Boundary terms in a cluster bound for the Kondo–Heisenberg model on a two-dimensional net with pentagons and three sites per cell at n = 1

Spin-½ electrons move on an infinite two-dimensional lattice with sites A, B and C in each cell. Each site i also has a localized spin ½, labelled i′. Each cell's bonds, with the far end's cell offset in brackets, are of three types:
  α: A–B, A–B(0,1)
  β: B–C, B–C(1,1)
  γ: A–A(1,1)
Coordination numbers are 4 for A and B, and 2 for C.

  H = Σ_bonds [−t T_ij + J′ S_i′·S_j′] + Σ_sites J_K S_i·S_i′,

with T_ij = Σ_σ (c†_iσ c_jσ + h.c.), n_i = n_i↑ + n_i↓ and S_i the spin at i. Here t = 1, J′ = 2 and J_K = 1.5. There is n = 1 electron per site, and e is the ground-state energy per site.

Take the cluster A00 B00 A11 C11, with sites numbered 1 to 4 in that order. Sites are named by position, so B10 is site B of cell (1,0). Which equalities between the means of equivalent operators raise its lower bound on e most, once the weights of H's own terms are optimized?

Bounds are rounded outwards (lower ones down, upper ones up). Gaps and percentages come from the printed numbers.

Averaging a ground state over the lattice's symmetries keeps its energy and gives equivalent terms equal means. So if a cluster operator h has the same total coefficient, for each type of term, as one cell of H − μ Σ n_i, then 3e − 3μ = ⟨h⟩, which is at least the lowest level λ of h over all sectors of particle number and Sᶻ. Each bound has its own best μ, and a cluster's means refer to a mixture of the lowest states of h with the right density. The cluster has the bonds α 12, β 24, γ 13. Equal weights give
  h = −2(T_12 + T_24) − T_13 + 0.75(S_1·S_1′ + S_3·S_3′) + 1.5(S_2·S_2′ + S_4·S_4′) + 4(S_1′·S_2′ + S_2′·S_4′) + 2 S_1′·S_3′ − μ[0.5(n_1 + n_3) + (n_2 + n_4)],
and e ≥ −4.1853 at μ ≈ 0.00. The largest sector has 346 states. Some of the means that should agree are (uncertified)
  S_1·S_1′ −0.071, S_3·S_3′ −0.146.
The optimized weights, at μ = 0, round to
  h = −2 T_12 − 2 T_24 − T_13 + 2.03 S_1·S_1′ − 0.53 S_3·S_3′ + 1.5 S_2·S_2′ + 1.5 S_4·S_4′ + 4 S_1′·S_2′ + 4 S_2′·S_4′ + 2 S_1′·S_3′.
With 0, 1, 2, … electrons the lowest levels are about −5.15, −8.16, −11.11, −11.94, −12.511, −11.94, −11.11, −8.16, −5.15. The proved minimum gives e ≥ −12.5109/3 = −4.1703.

Upper bounds come from trial states. Uncorrelated sites, filled at random so as to minimize just the on-site terms, have energy −1.125. A Fermi sea among frozen local spins (a net spin of 0.05 per site) gives e ≤ −2.2805. Separate strips holding 4/5 of the bonds, in matrix-product states of bond dimension 120, give e ≤ −2.4063. A gap is the distance from a lower bound to −2.4063, relative to the energy −1.125 + 2.4063 = 1.2813 gained over the uncorrelated sites.

If operators F and G are equivalent in the lattice, a multiple of F − G may be added to h, and the best one forces ⟨F⟩ = ⟨G⟩. We write Y_ij = Σ_σ (c†_iσ c_jσ + h.c.)(n_i,−σ − n_j,−σ)² and S_ij = ½ c†_i σ c_j + h.c. (σ being the Pauli matrices). For the five types of operator whose means disagree most, among simple ones on up to three orbitals, imposing just the most violated relation gives
  n_3 T_14 − n_1 T_34, with mean 1.522: e ≥ −4.0002;
  T_14 − T_34, with mean 1.081: e ≥ −3.9813;
  Y_14 − Y_34, with mean 0.713: e ≥ −4.0137;
  n_4 S_1′·S_4′ − n_4 S_3′·S_4′, with mean 0.553: e ≥ −4.0146;
  S_1′·S_4′ − S_3′·S_4′, with mean 0.553: e ≥ −3.9639.
Each step below makes such trials and keeps the best, reoptimizing all coefficients. An arrow is a translation, and ~ another symmetry.
step | F | G | their sites | ⟨F⟩, ⟨G⟩ before | both after | lower bound | its rise as a share of the starting gap
1 | S_1′·S_4′ | S_3′·S_4′ | A00 C11 ~ A11 C11 | 0.218, −0.335 | 0.002 | −3.9639 | 12%
2 | T_14 | T_34 | A00 C11 ~ A11 C11 | −0.00004, −1.050 | −0.310 | −3.7915 | 10%
3 | S_4′·S_14 | S_4′·S_34 | C11 A00 ~ C11 A11 | 0.147, −0.064 | 0.014 | −3.7680 | 1.3%
4 | S_1′·S_14 | S_3′·S_34 | A00 C11 ~ A11 C11 | 0.133, 0.047 | 0.072 | −3.7616 | 0.4%
5 | n_1 S_3′·S_4 | n_3 S_1′·S_4 | A00 A11 C11 ~ A11 A00 C11 | 0.009, −0.035 | −0.009 | −3.7594 | 0.1%
6 | n_4 S_3·S_4′ | n_4 S_1·S_4′ | C11 A11 ~ C11 A00 | 0.003, −0.013 | −0.005 | −3.7592 | 0.01%
7 | n_1 S_4·S_4′ | n_3 S_4·S_4′ | A00 C11 ~ A11 C11 | −0.105, −0.110 | −0.107 | −3.7592 | 0%

Optimizing the weights of H's terms imposes 2 relations and gives −4.1703. Whole families (on any orbitals, primed or not), with d_i = n_i↑ n_i↓, P_ij = c†_i↑ c†_i↓ c_j↓ c_j↑ + h.c., X_ij = Σ_σ (c†_iσ c_jσ + h.c.) n_i,−σ and R_kij = c†_k↑ c†_k↓ (c_i↓ c_j↑ + c_j↓ c_i↑) + h.c., add to that:
family | more relations | lower bound | share of that gap closed
+ S_i·S_j | 5 | −3.9398 | 13%
+ n_k S_i·S_j | 14 | −3.9467 | 13%
+ T_ij | 1 | −3.9813 | 11%
+ n_k T_ij | 1 | −4.0002 | 10%
+ Y_ij | 1 | −4.0137 | 8.9%
+ d_k S_i·S_j | 14 | −4.0171 | 8.7%
+ X_ij | 3 | −4.0191 | 8.6%
+ d_k T_ij | 1 | −4.0340 | 7.7%
+ S_k·S_ij | 5 | −4.0502 | 6.8%
+ R_kij | 1 | −4.0806 | 5.1%
+ P_ij | 1 | −4.1140 | 3.2%
+ n_i d_j | 3 | −4.1550 | 0.9%
+ n_i n_j | 1 | −4.1582 | 0.7%
+ d_i d_j | 1 | −4.1619 | 0.5%
+ the families on up to two orbitals together | 17 | −3.7752 | 22%
+ the families on up to three orbitals together | 53 | −3.7572 | 23%
The first eight families' largest mismatches at the optimized weights are S_1′·S_4′ 0.218 against S_3′·S_4′ −0.335; n_1 S_1′·S_4′ 0.218 against n_3 S_3′·S_4′ −0.335; T_14 −0.00001 against T_34 −1.081; n_3 T_14 0.441 against n_1 T_34 −1.081; Y_14 0.000 against Y_34 −0.713; d_1 S_1′·S_4′ 0.053 against d_3 S_3′·S_4′ −0.082; X_14 0.003 against X_34 −0.541; d_3 T_14 0.220 against d_1 T_34 −0.264.
The family d_i, with one relation, gains next to nothing alone and has no row. The last row took 2 s from a warm start, and the seven chosen relations reach 99.5% of its gain over their starting point.

The gap 1.3509 of the best bound splits among the terms of H by the difference of their uncertified means:
term | coefficient per site | mean in the bound | in the best trial state | part of the gap
S_i·S_i′ on A | 0.5 | −0.0958 | −0.2066 | −0.055
S_i·S_i′ on B | 0.5 | −0.0940 | −0.1727 | −0.039
S_i·S_i′ on C | 0.5 | −0.1127 | −0.3689 | −0.128
T_ij on α bonds | −2/3 | 0.5718 | 0.7918 | −0.147
S_i′·S_j′ on α bonds | 4/3 | −0.0230 | −0.2568 | −0.312
T_ij on β bonds | −2/3 | 1.7582 | 0.7706 | 0.658
S_i′·S_j′ on β bonds | 4/3 | −0.7163 | −0.2520 | 0.619
T_ij on γ bonds | −1/3 | 1.7634 | 0.5639 | 0.400
S_i′·S_j′ on γ bonds | 2/3 | −0.7186 | −0.1863 | 0.355

Result: −3.7572 ≤ e ≤ −2.4063, a gap of 105%. The lower bound comes from adding the families on up to three orbitals together, by a separate certificate that is not shown. The best mean-field energy found, −2.2805, is too high by 0.1258 to 1.4767.